Consistent marginals for the spin-1 XY bond-alternating chain with single-ion anisotropy

Each cell n ∈ ℤ has spins aₙ and bₙ of length 1 (ħ = 1), and

H = Σₙ [−aˣₙbˣₙ − 0.75 aʸₙbʸₙ − 2 bˣₙaˣₙ₊₁ − 1.5 bʸₙaʸₙ₊₁ + 2 [(aᶻₙ)² + (bᶻₙ)²]].

Bound the ground-state energy per cell, e, by requiring a cluster's density matrix to look translation invariant.

Gaps and percentages come from the printed, rounded numbers, unless stated otherwise.

On the consecutive sites a₁, b₁, a₂, b₂, a₃ (written a₁…a₃), sharing each term equally among its copies gives

K = −(1/2) (aˣ₁bˣ₁ + aˣ₂bˣ₂) − (3/8) (aʸ₁bʸ₁ + aʸ₂bʸ₂) − bˣ₁aˣ₂ − bˣ₂aˣ₃ − (3/4) (bʸ₁aʸ₂ + bʸ₂aʸ₃) + (2/3) [(aᶻ₁)² + (aᶻ₂)² + (aᶻ₃)²] + (bᶻ₁)² + (bᶻ₂)²,

whose translates add up to H. The sectors of K begin at −1.577 for even parity of the number of steps down from all spins up and −1.7612 for odd. So e ≥ −1.762 (bounds are verified and rounded outwards). Averaged over translations, the true state has the same reduced density matrix (marginal) on a₁b₁a₂ and a₂b₂a₃, and minimizing ⟨K⟩ under that condition raises the bound to −1.648. To see what matters, each row below requires one more operator to have the same mean on all its copies in the cluster. Each was picked for its gain and simplicity, from up to 13 tried at that step.

operator | copies' means in the previous optimal density matrix | e ≥ | part of the full gain so far | lost if only this row is dropped (from unrounded values)
(aᶻₙ)² | 0.14, 0.30, 0.25 | −1.714 | 42% | 42%
aˣₙbˣₙ | 0.72, 0.54 | −1.690 | 63% | 14%
aʸₙbʸₙ | 0.39, 0.17 | −1.673 | 78% | 11%
(bᶻₙ)²(aᶻₙ₊₁)² | 0.131, 0.177 | −1.661 | 89% | under 0.1%
(aˣₙ)² | 0.978, 0.941, 0.951 | −1.658 | 91% | 2%
bʸₙaʸₙ₊₁ | 0.324, 0.352 | −1.655 | 94% | 5%
bˣₙaˣₙ₊₁ | 0.714, 0.729 | −1.652 | 96% | 3%

The multipliers of these conditions add terms that cancel between translates. Rounded, they give the certificate

K′ = −0.21 aˣ₁bˣ₁ − 0.79 aˣ₂bˣ₂ − 0.2 aʸ₁bʸ₁ − 0.55 aʸ₂bʸ₂ − 1.41 bˣ₁aˣ₂ − 0.59 bˣ₂aˣ₃ − 1.11 bʸ₁aʸ₂ − 0.39 bʸ₂aʸ₃ − 0.03 (aᶻ₁)² + 1.66 (aᶻ₂)² + 0.37 (aᶻ₃)² + (bᶻ₁)² + (bᶻ₂)² + 0.1 (bᶻ₁)²(aᶻ₂)² − 0.1 (bᶻ₂)²(aᶻ₃)² + 0.06 (aˣ₁)² − 0.41 (aˣ₂)² + 0.35 (aˣ₃)².

The sectors of K′ begin at −1.650 for even parity and −1.6513 for odd. So e ≥ −1.652. The full −1.648 uses all the conditions, in a separate certificate.

Matrix-product states of bond dimension χ give e ≤ −1.541 (χ = 2), −1.594 (χ = 4) and −1.595 (χ = 8 to 32). The best product state found has −1.333, so the correlation energy is about 0.262. The table's three lower bounds impose no condition, equal means for the terms of H, and equal marginals. The gap from the third to −1.595 is given relative to the correlation energy.

best cluster tried of each length | states | no condition | terms of H | marginals | gap | time
a₁b₁a₂ | 27 | −1.894 | −1.837 | −1.836 | 92% | 0.4 s
a₁…b₂ | 81 | −2.013 | −1.716 | −1.705 | 42% | 0.05 s
a₁…a₃ | 243 | −1.762 | −1.655 | −1.648 | 20% | 0.4 s

Hence −1.648 ≤ e ≤ −1.595. The lower bound comes from the marginals on a₁…a₃, by a separate certificate that is not printed. On a₁…a₃, operators outside H close 12% of the gap left at −1.655.

uncertified mean | optimum on 5 spins | trial state
aˣₙbˣₙ | 0.638 | 0.671
aʸₙbʸₙ | 0.214 | 0.160
bˣₙaˣₙ₊₁ | 0.719 | 0.758
bʸₙaʸₙ₊₁ | 0.344 | 0.303
(aᶻₙ)² | 0.273 | 0.292
(bᶻₙ)² | 0.279 | 0.292
(bᶻₙ)²(aᶻₙ₊₁)² | 0.152 | 0.149
(aˣₙ)² | 0.941 | 0.952

The optimum has entropy 0.56 bits on a₁…a₃ but 1.27 on a₁b₁a₂, a drop that no translation-invariant state can have.

With coefficient g on O = (aᶻₙ)² + (bᶻₙ)², equal marginals within a₁…a₃ and freshly optimized trial states with χ ≤ 16 give:

g | e ≥ | e ≤ | product state | gap | ⟨O⟩ at the optimum | in the trial state
0.5 | −2.736 | −2.721 | −2.521 | 7.5% | 0.885 | 0.896
1 | −2.318 | −2.296 | −2.083 | 10% | 0.784 | 0.804
2 | −1.648 | −1.595 | −1.333 | 20% | 0.552 | 0.583
3 | −1.206 | −1.164 | −0.750 | 10% | 0.344 | 0.317
4 | −0.933 | −0.912 | −0.333 | 3.6% | 0.215 | 0.201